Free energy of the spin-½ XYZ model on the dice lattice with two types of bond at T = 16

The infinite dice lattice has sites A, B and C in each cell (x,y). With a bare letter meaning cell 0, the bonds of type 1 are the translates of A–B, A–B(−1,0), B–C and B–C(−1,0); those of type 2 are the translates of A–B(0,−1) and B–C(0,−1). Each site has Pauli matrices X, Y, Z, and H is the sum of −XᵢXⱼ + 2 YᵢYⱼ − 4 ZᵢZⱼ over bonds of type 1 and −(1/2) XᵢXⱼ + YᵢYⱼ − 2 ZᵢZⱼ over bonds of type 2. Bound f = −T ln tr e^(−H/T) per site.

Bounds are rounded outwards (lower ones down, upper ones up). Gaps and their scale Δ come from the printed numbers, and Δ is rounded up.

Cover the lattice with copies of a tile of N sites. The product of their Gibbs states gives Nf ≤ −T ln tr e^(−H_tile/T) + ⟨cut bonds⟩ (Gibbs–Bogoliubov).

The tile 1 = A, 2 = B, 3 = C has these levels.
even number of ↓: on ↑↑↑, ↑↓↓, ↓↑↓, ↓↓↑, [−8, −3, 0, −3; −3, 0, 1, 0; 0, 1, 8, 1; −3, 0, 1, 0] gives −9.849, 0, 1.570, 8.279
odd number of ↓: on ↑↑↓, ↑↓↑, ↓↑↑, ↓↓↓, [0, 1, 0, −3; 1, 8, 1, 0; 0, 1, 0, −3; −3, 0, −3, −8] gives −9.849, 0, 1.570, 8.279
With them unrounded, the trace is 2e^(0.615543) + 2 + 2e^(−0.09812) + 2e^(−0.51743) ≈ 8.7065, and the cut bonds average zero, so f ≤ −11.5417.

These are the bounds from the tiles found to keep the most squared coupling, with times that leave out that search.
N | bonds kept | f ≤ | time
3 | 2 of 6 | −11.5417 | <0.01 s
6 | 6 of 12 | −11.7698 | <0.01 s
9 | 10 of 18 | −11.8467 | 0.07 s

Now order the sites by y, then x, then letter. Give each a shield, a few earlier sites, and let h be its bonds to earlier sites. By strong subadditivity, f is at least the mean over sites of ⟨h⟩ − T[S(site and shield) − S(shield)]. Each term alone is at least −T ln λmax(R), where R is e^(−h/T) traced over the site.
A has the earlier neighbours B(−1,0), B(0,−1), and R has eigenvalues 2.022, 2.066, 2.161, 2.185. Its shield then grows by C(−1,0), C(0,−1), B(1,−1).
B has the earlier neighbours A, C(−1,0), C(0,−1), and R has eigenvalues 2.021 (×2), 2.102 (×2), 2.205 (×2), 2.468 (×2). Its shield then grows by B(1,−1), C(1,−1).
C has the earlier neighbour B, and R = 2.087. Its shield then grows by C(1,−1), B(2,−1), B(1,−1), C(2,−1).
So −(16/3) ln(2.185 × 2.468 × 2.087) gives f ≥ −12.92. The Markov entropy decomposition instead minimizes that mean over density matrices that agree wherever their images under H's symmetries overlap, with shields grown to k sites. Its gap to the best tiling's f ≤ −11.8467 is given relative to Δ = 1.06, the most that the best lower bound lets f lie below −T ln 2.
k | unknown averages | f ≥ | gap/Δ | time
1 | 39 | −12.6075 | 72% | 0.1 s
2 | 42 | −12.4494 | 57% | 0.09 s
3 | 93 | −12.3625 | 49% | 0.1 s
4 | 306 | −12.1787 | 31% | 0.4 s
5 | 1362 | −12.1444 | 28% | 10 s

These are some uncertified averages in the density matrices that attain those bounds.
average | k = 1 | k = 2 | k = 5
⟨XX⟩ on A, B | 0.069 | 0.076 | 0.089
⟨YY⟩ on A, B | −0.108 | −0.118 | −0.134
⟨ZZ⟩ on A, B | 0.383 | 0.355 | 0.276
⟨XX⟩ on A, B(0,−1) | 0.041 | 0.042 | 0.034
⟨YY⟩ on A, B(0,−1) | −0.075 | −0.075 | −0.060
⟨ZZ⟩ on A, B(0,−1) | 0.377 | 0.302 | 0.158
⟨ZZ⟩ on B(−1,0), B(0,−1) | 0.911 | 0.790 | 0.114
⟨ZZ⟩ on A, C(−1,0) | 0.871 | 0.673 | 0.126
⟨ZZ⟩ on A, C(0,−1) | 0.891 | 0.519 | 0.099

With translations as the only lattice symmetry, k = 3 gives −12.3855. For comparison, the high-temperature series −T ln 2 − (63/4)T⁻¹ − (34/3)T⁻² − (63/32)T⁻³ is no bound. It is set beside the bounds on f here.
T | k = 3 ≥ | tiles ≤ | series
64 | −44.668 | −44.545 | −44.610
32 | −22.800 | −22.553 | −22.684
16 | −12.363 | −11.846 | −12.119
8 | −8.147 | −7.051 | −7.695
4 | −7.288 | −5.408 | −7.449